From density inequalities to an energy bound: Sb¹⁷⁺

Sb¹⁷⁺ (selenium-like antimony) has 34 electrons and a fixed nucleus, with H = Σᵢ(−½∇ᵢ² − 51/rᵢ) + W (continuum, nonrelativistic, atomic units), where W sums 1/rᵢⱼ over 561 pairs. A state with density ρ has kinetic energy T ≥ K∫ρ^(5/3) with K = 2.235 (Lieb–Thirring, with Frank, Hundertmark, Jex and Nam's constant), and ⟨W⟩ ≥ D(ρ) − C∫ρ^(4/3) with C = 1.68 (Lieb–Oxford), where D is the Hartree energy. Use them to bound Sb¹⁷⁺'s lowest energy E.

Bounds are rounded outwards (lower ones down, upper ones up). Gaps and percentages come from the printed numbers.

The Hartree–Fock determinant [Ar] 3d¹⁰ 4s² 4p⁴ ³P gives E ≤ −6201. It has T = 6202 against K∫ρ^(5/3) = 4568, and a repulsion 149 below its Hartree energy against the allowance C∫ρ^(4/3) = 322 (ρ spherically averaged). So Lieb–Thirring gives away 1634, or 26% of T, and Lieb–Oxford 173.

Without W, Lieb–Thirring gives E ≥ −1.471 × 51² × 34^(1/3) ≥ −12395, where the exact shells give −51²(2/2 + 8/8 + 18/18 + 6/32) ≥ −8291. To keep W, use D(ρ) ≥ ∫Vρ − D(σ), which drops D(ρ − σ) ≥ 0. Here σ is a sum of Gaussians of charges q and radii a, with the potential V = Σq erf(r/a)/r. Then E ≥ 34μ − D(σ) + ∫min[Kρ^(5/3) − Cρ^(4/3) − (51/r − V + μ)ρ], minimized over ρ at each point. With (q, a) = (0.53, 0.0069), (3, 0.033), (9.8, 0.1), (20.5, 0.28) and μ = −24, E ≥ −9833. That is still 1542 below the bare shells.

Instead, apply Lieb–Thirring only to a share ε of T, just to tame the concave term, and keep the rest exact. As f(ρ) = εKρ^(5/3) − Cρ^(4/3) ≥ −C²ρ/(4εK), that costs about εT + 34C²/(4εK) = 6202ε + 10.7/ε, which suggests ε ≈ 0.042. The full bound is best at ε = 0.04, which leaves 34 electrons in h = −0.48∇² − 51/r + V − C²/(0.16K), a shift of about 7.89. Then (q, a) = (1.3, 0.017), (6.2, 0.073), (18, 0.24), (8.5, 0.58) gives D(σ) ≤ 1969.33 (the unrounded sum of self-energies near 39.7, 210, 539, 49.7 and cross terms near 121, 110, 21.5, 502, 102, 275) and, per electron, the lower bounds 1s² −1121.57, 2s² −183.94, 2p⁶ −173.09, 3s² −53.06, 3p⁶ −48.73, 3d¹⁰ −40.85, 4s² −25.83, 4p⁴ −24.26, so E ≥ −4605.26 − 1969.33 ≥ −6575.

A better line under f is a tangent to its convex envelope g, taken at the local value of σ: f(ρ) ≥ g(σ) + g′(σ)(ρ − σ). For ε = 0.056, g = f above ρ = (C/(2εK))³ = 302, where the determinant has about 8.7 electrons. Now h = −0.472∇² − 51/r + V + g′(σ), with (q, a) = (0.16, 0.0088), (1.2, 0.02), (6, 0.075), (17.4, 0.23), (9.3, 0.57). The tables give its terms at a few radii (adding V's parts as rounded), and then its filled levels beside the unscreened ones.

r | σ | V | g′(σ)
0.02 | 12800 | 8 + 51 + 88 + 85 + 18 = 250 | 61.7
0.05 | 1940 | 3 + 24 + 79 + 84 + 18 = 208 | 4.51
0.1 | 653 | 2 + 12 + 56 + 80 + 18 = 168 | −3.73
0.2 | 131 | 0.8 + 6.0 + 30.0 + 68.0 + 17.7 = 122.5 | −5.64
0.5 | 6.45 | 0.3 + 2.4 + 12.0 + 34.7 + 14.6 = 64.0 | −5.64
1 | 0.415 | 0.2 + 1.2 + 6.0 + 17.4 + 9.2 = 34.0 | −5.64
2 | under 0.001 | 0.08 + 0.60 + 3.00 + 8.70 + 4.65 = 17.03 | −5.64

subshell | electrons | −51²/(1.888n²) | determinant's orbital energy | level ≥
1s | 2 | −1378 | −1102 | −1081.07
2s | 2 | −344 | −181 | −179.72
2p | 6 | −344 | −170 | −170.72
3s | 2 | −153 | −49.1 | −50.94
3p | 6 | −153 | −44.5 | −46.99
3d | 10 | −153 | −36.3 | −39.50
4s | 2 | −86.1 | −19.3 | −23.68
4p | 4 | −86.1 | −17.6 | −22.19

With D(σ) ≤ 1970.25 (the unrounded sum of self-energies near 1.16, 28.7, 191, 525, 60.5 and cross terms near 9.92, 14.3, 13.6, 2.95, 105, 102, 22.1, 487, 110, 297) and ∫[σg′(σ) − g(σ)] ≤ 84.69, E ≥ −4460.84 − 1970.25 − 84.69 ≥ −6516. Other shares, with σ refitted, give:

ε | constant shift: E ≥ | tangent: E ≥ | gain
0.01 | −7189 | −7189 | none
0.03 | −6599 | −6580 | 19
0.1 | −6834 | −6562 | 272
0.2 | −7621 | −6738 | 883

Evaluating each step in the determinant splits the gap (uncertified):

step | constant, ε = 0.04 | tangent, ε = 0.056
Lieb–Oxford | 173 | 173
Lieb–Thirring on εT | 65 | 92
replacing f by a line | 129 | 46
D(ρ − σ) | 1 | 1
the rest (orbital relaxation, mesh and rounding) | 6 | 3

The pointwise, constant and tangent bounds miss the determinant by 59%, 6.0% and 5.1% of its energy. In the last, Lieb–Oxford causes 55% of the gap. The bound −6516 closes 85% of the bare shells' gap. Onsager's smearing, which needs no share of T, gives the best bound, E ≥ −6341. The pointwise, constant and tangent bounds took 0.7, 1 and 5 seconds, but the constant one started from the σ of Onsager's bound, which took 4.